Two electrons and a fixed charge of −0.5 in a trap: finding a lower bound with a short, complete proof

Electrons 1 and 2 move around a fixed centre of charge −0.5. Their distances from it are a and b, and from each other u, and ∇ acts on the coordinates of both. A harmonic trap of frequency 0.6 pulls both towards the centre. E is the ground-state energy. In atomic units
  H = −∇²/2 + V, with V = 1/(2a) + 1/(2b) + 1/u + 9a²/50 + 9b²/50.
A large variational calculation gives a computed E, which guides the searches but is not used in the proofs. The task is to prove a lower bound without a basis set, and to find an upper bound.

Use Hylleraas's coordinates s = a + b, t = a − b and u. Let p = ab, and let c = (a² + b² − u²)/(2ab) be the cosine of the angle at the centre. So V = 1/u + s/(2p) + 9s²/100 + 9t²/100, and the configurations are |t| ≤ u ≤ s. The lowest state is unique and has no nodes, so it is a function of s, t and u that is even in t. With Δ = ∇²,
  |∇s|² = 2, |∇t|² = 2, |∇u|² = 2, ∇s·∇t = 0, ∇s·∇u = s(1 − c)/u, ∇t·∇u = t(1 + c)/u, Δs = 2s/p, Δt = −2t/p, Δu = 4/u.

The local energy of φ = exp(−S) is
  W = Hφ/φ = V + ΔS/2 − |∇S|²/2.
For any state ψ of this form, integration by parts gives ⟨ψ|H − W|ψ⟩ = ∫|∇ψ − ψ∇φ/φ|²/2 ≥ 0, so E ≥ inf W (Barta's inequality). Here S must be finite inside the region. It may have cusps, but no kink across a surface, which would add a delta function to W. To be checked by hand, the proof must be short, so allow at most 35 terms in the numerator of W minus a constant, as one fraction in s, t and u. Limits are for ε → 0⁺. Proved bounds are rounded outwards.

A beam search adds simple terms to S one at a time, within that limit, with constants sized from the variational calculation. At each step it keeps up to three forms of S, judged by their gap to the computed E and the length of the numerator, and in all it tries about 80. The steps below retrace the start of the winning form, and show in hindsight that all but the last fall short of the final bound. Each new term is compared with others that are picked afterwards, from those that do clearly worse, or from the best few of those that are too long for the search.

Start with S = αs + β(a² + b²), for which
  W = 1/u + 6β + (2α + 1)s/(2p) + 9s²/100 + 9t²/100 − (α + βa + βb)² − (βa − βb)².
A search over simple configurations finds a few that bound inf W from above.
  At s = 3, t = 1, u = 3 (in line on opposite sides of the centre), W is W₁ = −α² − 6αβ − 10β² + 3α/2 + 6β + 119/60.
  At s = 4, t = 2, u = 4 (in line on opposite sides of the centre), W is W₂ = −α² − 8αβ − 20β² + 4α/3 + 6β + 163/60.
So inf W ≤ 2W₁/3 + W₂/3 = −α² − 20αβ/3 − 40β²/3 + 13α/9 + 6β + 401/180 = 157/54 − (18α + 60β − 13)²/324 − 4(15β − 4)²/405. Whatever the coefficients, that is at most 2.91.

Some candidates for a term γf, with all the coefficients optimized (computed):
  f | terms in the numerator | best γ | inf W
  1/(10 + s + u) | 75 | 44 | 3.009
  su | 20 | no gain (meaning under about 1% of what is left to gain)
  t⁴/s² | 16 | no gain
  u | 13 | −0.20 | 2.957
  t²u/s² | 23 | 0.039 | 2.873
Another candidate within the limit, ln(3 + u), does better at this step. But the winning form has f = u, for which Δf = 4/u, so that S = αs + β(a² + b²) + γu.
The winning form has one more term, t²/s, which raises inf W to about 3.007 (computed). But no short proof is found beyond this step, so stop here.
This step's optimum has α ≈ −0.180, β ≈ 0.300 and γ ≈ −0.200. To leave room to round the coefficients, aim for E ≥ 2.94. No short proof of that is found, so settle for E ≥ 2.92. The best bound proved along the way is E ≥ 3, with S = −9s/50 + 3(a² + b²)/10 − u/5 + 2t²/(25s), but its proof is not short enough to check by hand.

Round the coefficients to fractions one at a time, optimizing the rest again. Repeat with larger denominators, and keep the shortest proof found. With S = −s/5 + 3(a² + b²)/10 − u/5,
  ∂S/∂s = −1/5 + 3a/10 + 3b/10
  ∂S/∂t = 3a/10 − 3b/10
  ∂S/∂u = −1/5
  ΔS = −4/(5u) + 18/5 − 2s/(5p)
Multiply W − 2.92 by D = 100u(s² − t²), which is positive, one part at a time:
  D(V − 2.92) = 100s² + 200su − 100t² − 292s²u + 292t²u + 9s⁴u − 9t⁴u
  DΔS/2 = −40s² − 80su + 40t² + 180s²u − 180t²u
  D|∇S|²/2 = u(3s − 2)²(s² − t²) − 4s(3s − 2)(u² − t²) + 9t²u(s² − t²) − 12t²(s² − u²) + 4u(s² − t²)
    = 8s²u − 8st² + 8su² − 8t²u − 12s³u − 12s²u² + 12st²u + 12t²u² + 9s⁴u − 9t⁴u
  N = D(W − 2.92) = 60s² + 120su − 60t² − 120s²u + 8st² − 8su² + 120t²u + 12s³u + 12s²u² − 12st²u − 12t²u²
Using the symmetry, put t = svw and u = sv, with s ≥ 0, 0 ≤ v ≤ 1 and 0 ≤ w ≤ 1. Then
  N = 4s²N₁
  N₁ = 15 + 30v − 30sv + 3s²v − 2sv² + 3s²v² − 15v²w² + 2sv²w² + 30sv³w² − 3s²v³w² − 3s²v⁴w²
    = 3v(1 − v²w²)(3 − s)² + 3(1 − v²w²)(5 − 2sv)²/5 + v(1 − vw²)(5 − 2sv)²/10 + 2sv²(1 − v)(s + 5w²)/5 + s²v²(1 − v²w²)/5 + v/2 + 5v²w²/2 + 27v³w²
In the final forms, every term is a product of squares and of factors that are nonnegative in the allowed ranges, so W ≥ 2.92 everywhere, and E ≥ 2.92.

For an upper bound, try ψ = P exp(−S), with S = αs and P a polynomial. With the parameters optimized (computed), a constant polynomial gives 3.597. Add up to three more terms, one at a time, for as long as each closes at least 5% of the gap to the computed E and leaves the working short.
For the first of them, nine candidates are tried. The best, and a few of those that do clearly worse, would give:
  s²: 3.350
  t⁴: 3.560
  t²: 3.463
Keep s².
The other eight are tried for the next term, and are listed in the same way:
  s: 3.329
  t²u: 3.211
  st²: 3.193
  u²: 3.347
  t²: 3.230
Keep st².
The other seven are tried for the next term, and are listed in the same way:
  u: 3.181
  t⁴: 3.185
  s: 3.183
  su: 3.163
Keep su.

Take S = 7s/5 and P = 2 − 5s² + 3st² − 5su. By the variational principle E ≤ ⟨WP² + |∇P|²/2⟩/⟨P²⟩, where ⟨X⟩ is the mean of X with weight exp(−2S). Here
  W = V + ΔS/2 − |∇S|²/2 = 1/u − 49/25 + 19s/(10p) + 9s²/100 + 9t²/100
  P² = 4 − 20s² − 20su + 12st² + 25s⁴ + 50s³u + 25s²u² − 30s³t² − 30s²t²u + 9s²t⁴
  |∇P|²/2 = 50s³(1 − c)/u + 25s²(6 − c) + 100su + 25u² − 15s²t²(3 + c)/u − 60st² − 30t²u + 36s²t² + 9t⁴
The volume element is proportional to u(s² − t²), with t from 0 to u, u from 0 to s and s from 0 to ∞. Every integral is then a sum of ∫sˡtᵐuⁿ exp(−ks) = (l + m + n + 2)!/((m + 1)(m + n + 2)kˡ⁺ᵐ⁺ⁿ⁺³).
With the exact means, ⟨P²⟩ ≈ 2510.2 and ⟨WP² + |∇P|²/2⟩ ≈ 7947.2, which proves E ≤ 3.166.

Together, 2.92 ≤ E ≤ 3.166, a window of 0.246.